Gap of an XYZ ferromagnet at its factorizing field on the dice lattice

Spins ½ sit on the dice lattice (each hub site has 6 neighbours; each rim site has 3 neighbours). H sums a term h over the bonds: P + (2/3)Q, where P projects on 3|↑↑⟩ − 5|↓↓⟩ and Q on the singlet. Bound the least nonzero level Δ in the limit of large tori.

All bounds are rounded outwards (lower ones down, upper ones up). The percentage width comes from the printed bounds.

In Pauli matrices, h = 5/12 − (79/204)XX′ + (11/204)YY′ + (1/12)ZZ′ − (2/17)(Z + Z′). The two uniform products of |↑⟩ ± (√15/5)|↓⟩ have zero energy, and overlap by 1/4 per site.

Upper bounds. Call one ground state's spin 0 and the orthogonal spin 1. Then h gives 01 the energy 79/102 and 11 the energy 2/17, with amplitude 11/102 for 01 ↔ 10 and −√15/17 for 01 ↔ 11. Waves of a few flips become orthogonal to both ground states on large tori. One flip spread evenly over all sites costs 4 × 15/17 = 60/17. The normalized uniform waves of one flip on hub sites, one flip on rim sites and two on bonds have the matrix [[79/17,11√2/34,−3√10/17], [11√2/34,79/34,−3√5/17], [−3√10/17,−3√5/17,565/102]], whose lowest level gives Δ ≤ 2.212. The best one-flip Bloch wave found gives Δ ≤ 2.24. Bloch waves of all configurations within 1, 2 moves of one flip (9, 45 per cell, 0.05 s) give 2.212, 2.210, and 99.1% of the best one's weight is on single flips. Allowing up to 4 moves gains nothing in the first 4 digits.

Lower bounds come from H² ≥ γH. In H², products of disjoint bonds are ≥ 0, and adjacent ones obey {h,h′} ≥ −c(h + h′), with c set by the worse parity sector of three spins:
on ↓↑↑, ↑↓↑, ↑↑↓, ↓↓↓: h + h′ = [[61,−34,0,−45], [−34,68,−34,0], [0,−34,61,−45], [−45,0,−45,150]]/102, {h,h′} = [[1836,−2074,3181,−4905], [−2074,2312,−2074,3060], [3181,−2074,1836,−4905], [−4905,3060,−4905,11250]]/10404, c = 0.2162 ≤ 0.217
Also (2/3)h ≤ h² ≤ h. So each bond is left with γ = 2/3 − 7 × 0.217 ≈ −0.85, which proves nothing.

Knabe's argument squares the star of bonds at each site, which counts each adjacent pair once and each h² twice. The star of 6 at hub sites has gap ≥ 0.741 and the star of 3 at rim sites has gap (85 − √2599)/51 ≥ 0.667. Then each bond is left with γ = 0.741 + 0.667 − 1, and Δ ≥ 0.408.
The squares of bonds have gap ≥ 1.187 (a root of 867x³ − 6069x² + 12910x − 8224). Square each instead, correct the count of h², and pay c for the adjacent pairs left over. Then each bond is left with γ = 2 × 1.187 − 1 − 3 × 0.217, and Δ ≥ 0.723.

A semidefinite program instead splits H² − γH, sharing out its nearby products and each P and Q among clusters so that every cluster's operator is ≥ 0:
clusters added | shapes so far | unknown weights | Δ ≥ | seconds
three connected sites | 3 | 6 | fails (≈ −0.70) | 0.02
a site with its neighbours and all their mutual bonds | 5 | 13 | 0.595 | 0.1
loops of 4 and 6 sites | 7 | 24 | 1.70 | 0.2
all connected sets of 4 | 13 | 66 | 1.77 | 0.3
all connected sets of 5 | 40 | 376 | 1.97 | 1
two loops with a common bond, up to 7 sites | 42 | 408 | 2.123 | 1
Without the products of disjoint bonds, the last row would give 0.619.

So 2.123 ≤ Δ ≤ 2.210, a width of 3.9% of the upper bound.